Free energy of the three-species Widom–Rowlinson gas on the king's-move lattice

The infinite king's-move lattice has a site at each integer (x,y). Bonds join sites that differ by (1,0), (0,1), (1,−1) or (1,1). Each site is empty (0, with n = 0) or holds a particle a, b or c (n = 1). cᵢⱼ is 1 for two particles of different species and otherwise 0. The Boltzmann weight has a factor (1 − cᵢⱼ) for each bond and 2^nᵢ for each site. Bound κ = lim Z^(1/N), where Z sums these weights on a rectangle of N sites with free boundaries. The free energy per site is −kT ln κ.

Bounds are rounded outwards (lower ones down, upper ones up). Gaps and percentages come from the printed numbers.

Let λₙ and μₙ be the growth factors of Z per row on an open strip and on a cylinder, with rows of n sites. Building Z column by column instead uses a matrix S that is symmetric, because the weights are mirror symmetric. Rayleigh's principle for S, with half of a strip as trial vector, gives κ^(n−m) ≥ λₙ/λₘ for odd m < n, and tr Sⁿ gives κⁿ ≤ μₙ for even n (Calkin–Wilf).

Each growth factor is the top eigenvalue of a transfer matrix T. Rows equivalent under spatial symmetry, exchanging b with c or exchanging a with b form one class, as do those joined by a slash, which continue alike. Entry (i, j) sums the weights of all rows of class j that can follow one of class i. Rows that are forbidden, or that nothing can follow, are left out.

Strip of 1, on 0, a: T = [1 6; 1 2], so λ₁ = 4.
Strip of 2, on 00, 0a, aa: T = [1 12 12; 1 4 4; 1 4 4] has the characteristic factor x² − 9x − 16, so λ₂ = (9 + √145)/2 ≈ 10.521. Closing it changes nothing, so μ₂ = λ₂.
Strip of 3, on 000, 00a, 0a0/0aa/a0a/aaa, a0b: T = [1 12 66 24; 1 8 22 8; 1 4 22 0; 1 4 0 4] maps (49, 20, 16, 5) to (1465, 601, 481, 149), so 149/5 ≤ λ₃ ≤ 481/16. Numerically, λ₃ ≈ 30.038.
Cylinder of 3, on 000, 00a/0aa/aaa: T = [1 78; 1 26], so μ₃ = (27 + √937)/2 ≈ 28.805.
Strip of 4, on 0000, 000a, 00a0/00aa, 0a0a/0aa0/0aaa/a00a/a0aa/aaaa, 0a0b/a0bb, a00b: T = [1 12 36 192 144 24; 1 8 24 64 48 8; 1 8 12 64 24 8; 1 4 12 64 0 0; 1 4 6 0 12 4; 1 4 12 0 24 4] maps (58, 24, 20, 17, 4, 6) to (5050, 2058, 1722, 1482, 346, 514), so 514/6 ≤ λ₄ ≤ 1482/17. Numerically, λ₄ ≈ 86.838.
Cylinder of 4, on 0000, 000a, 00aa/0a0a/0aaa/aaaa, 0a0b: T = [1 24 216 48; 1 12 72 8; 1 8 72 0; 1 4 0 4] maps (197, 70, 66, 6) to (16421, 5837, 5509, 501), so 16421/197 ≤ μ₄ ≤ 501/6. Numerically, μ₄ ≈ 83.457.

Each eigenvalue lies between a Rayleigh quotient and the largest ratio (Tv)ᵢ/vᵢ of a positive vector (Collatz–Wielandt), and what follows uses those enclosures unrounded, or the exact values. The table takes the best m, and gives the least gap so far in ln κ over the estimated entropy, Δ ≈ 0.64 per site. The time at n = 5 includes finding μ₅.
n | m | κ ≥ | κ ≤ | gap/Δ | time
2 | 1 | 2.6301 | 3.2436 | 33% | <0.01 s
3 | 1 | 2.7403 | – | 26% | <0.01 s
4 | 3 | 2.8909 | 3.0225 | 7.0% | <0.01 s
5 | 3 | 2.9128 | – | 5.8% | 0.01 s
6 | 5 | 2.9620 | 3.0039 | 2.2% | 0.05 s
7 | 5 | 2.9705 | – | 1.7% | 0.04 s
8 | 7 | 2.98890 | 3.00131 | 0.65% | 1 s
9 | 7 | 2.9916 | – | 0.51% | 1 s

The trial vector may also weight the states 0, a, b, c along each side of the strip: (1, 1, 0, 0) lifts √(λ₃/λ₁) from 2.74033 to 3.00033, and (1, 1, 0, 0) lifts √(λ₅/λ₃) from 2.91285 to 3.00075.

Altogether 3.00075 ≤ κ ≤ 3.00131, so 1.09886 ≤ ln κ ≤ 1.09905. Averaging each interaction independently, like Pauling, gives κ ≈ 7 × (25/49)² × 625/2401 = 0.47432, whose logarithm lies 288% of Δ below the lower bound.